Casimir bounds for Cu₁₀ as a 10-site fragment of the simple cubic lattice

All 10 sites are Cu²⁺ (s = 1/2). H = Σ J Sᵢ·Sⱼ over 14 bonds (model values, cm⁻¹):
J = 60 on 1–2, 1–3, 2–4, 2–7, 3–4, 3–5, 3–8, 4–6, 4–9, 5–6, 5–10, 7–9, 8–9, 8–10
Bound E₀, the lowest of its 1024 energies, by splitting H into solvable pieces.

Bounds are rounded outwards (lower ones down, upper ones up). Gaps, the slack and its shares come from the printed numbers.

If H is a sum of pieces, E₀ is at least the sum of their lowest eigenvalues. S(A) sums the spins on the sites A, so S(A)² = Σ s(s+1) + 2Σ Sᵢ·Sⱼ. Two such spins of sizes a and b, coupled to c (written a ⊗ b → c), have S(A)·S(B) = [c(c+1) − a(a+1) − b(b+1)]/2. Images are under (1 6)(2 5)(3 4)(7 10)(8 9).

Minimizing each bond, E₀ ≥ −14×60×(1/2)×(1/2 + 1) = −630. That would need S₃·S(1,4,5,8) = −4×0.75 = −3, below its minimum −1.5.

A star is a site with some of its neighbours. A linear program shares the couplings among stars:
  30 S₃·S(1,4,5,8) ≥ −30×(1/2)×(2 + 1) = −45; likewise S₄·S(2,3,6,9)
  30 S₂·S(1,4,7) ≥ −30×(1/2)×(3/2 + 1) = −37.5; likewise S₅·S(3,6,10)
  30 S₈·S(3,9,10) ≥ −30×(1/2)×(3/2 + 1) = −37.5; likewise S₉·S(4,7,8)
  30 S₁·S(2,3) ≥ −30×(1/2)×(1 + 1) = −30; likewise S₆·S(4,5)
  30 S₇·S(2,9) ≥ −30×(1/2)×(1 + 1) = −30; likewise S₁₀·S(5,8)
Pairs in several pieces get their full J: 2×30 = 60 on 1–2, 1–3, 2–4, 2–7, 3–4, 3–8, 7–9, 8–9 (and pairs equivalent by symmetry). So E₀ ≥ −2×45 − 2×37.5 − 2×37.5 − 2×30 − 2×30 = −360. Bicliques such as S(1,4)·S(2,3) gain nothing.

Any state's mean energy bounds E₀ from above. A collinear state with 2, 3, 6, 9, 10 down satisfies every bond and gives −14×15 = −210. In a coupled state Sᵢ acts as gᵢS(A) (projection theorem), with g = 1 at first. Joining A to B adds the energy K times the product S(A)·S(B), where K = Σ J gᵢgⱼ over the bonds between them:
  Align S(1,4,7) to 3/2: g = 1/3.
  Align S(3,6,10) to 3/2: g = 1/3.
  S(3,6,10) with S₅, 3/2 ⊗ 1/2 → 1: product (2 − 3.75 − 0.75)/2 = −1.25, K = 3×60×(1/3) = 60, energy −75; g scales by (3.75 − 1.25)/2 = 5/4 and −1/4.
  S(3,5,6,10) with S₉, 1 ⊗ 1/2 → 3/2: product (3.75 − 2 − 0.75)/2 = 0.5, K = 0, energy 0; g scales by (2 + 0.5)/3.75 = 2/3 and 1/3.
  S(1,4,7) with S₂, 3/2 ⊗ 1/2 → 1: product (2 − 3.75 − 0.75)/2 = −1.25, K = 3×60×(1/3) = 60, energy −75; g scales by (3.75 − 1.25)/2 = 5/4 and −1/4.
  S(1,2,4,7) with S(3,5,6,9,10), 1 ⊗ 3/2 → 1/2: product (0.75 − 2 − 3.75)/2 = −2.5, K = 3×60×(5/18)×(5/12) + 2×60×(1/3)×(5/12) = 37.5, energy −93.75; g scales by (2 − 2.5)/0.75 = −2/3 and 5/3.
  S(1…7,9,10) with S₈, 1/2 ⊗ 1/2 → 0: product (0 − 0.75 − 0.75)/2 = −0.75, K = 2×60×(25/54) + 60×(5/9) = 800/9, energy −200/3.
So E₀ ≤ −2×75 − 93.75 − 200/3 = −3725/12, with S = 0.

method | certified E₀ | relative gap to −331.29
14 bonds | ≥ −630.00 | 90%
+ 42 stars | ≥ −360.00 | 8.7%
+ 5 bicliques | ≥ −360.00 | 8.7%
+ mixtures of S(A)², S(B)², S(A)·S(B) (0.5 s) | ≥ −360.00 | 8.7%
SDP, ⟨O†O⟩ ≥ 0 for O linear in the spins (25 moments, <0.1 s) | ≥ −630.01 | 90%
SDP, O quadratic (355 moments, 0.3 s) | ≥ −332.51 | 0.37%
collinear | ≤ −210.00 | 37%
coupled | ≤ −310.41 | 6.3%
diagonalization (blocks ≤ 90, <0.1 s) | −331.30 to −331.29 | 0

Uncertified ⟨Sᵢ·Sⱼ⟩, averaged over images, in the ground state (coupled state in brackets): −0.454 (−0.417) on 1–2, −0.415 (−0.289) on 1–3, −0.329 (−0.417) on 2–4, −0.409 (−0.417) on 2–7, −0.331 (−0.289) on 3–4, −0.333 (−0.347) on 3–8, −0.492 (−0.347) on 7–9, −0.326 (−0.417) on 8–9. The last split's slack, −331.29 + 360 = 28.71, divides among its pieces by how far their means in that state (from unrounded correlations) exceed their minima:
piece | mean | minimum | share with images
30 S₁·S(2,3) | −26.07 | −30 | 27%
30 S₈·S(3,9,10) | −34.54 | −37.5 | 21%
30 S₇·S(2,9) | −27.04 | −30 | 21%
30 S₃·S(1,4,5,8) | −42.2 | −45 | 20%
30 S₂·S(1,4,7) | −35.77 | −37.5 | 12%
Rounding makes the shares total 101%.

Diagonalization finds S = 0 for the ground state. It puts other total spins, led by 1, above −300.95, so at least 30.34 cm⁻¹ higher.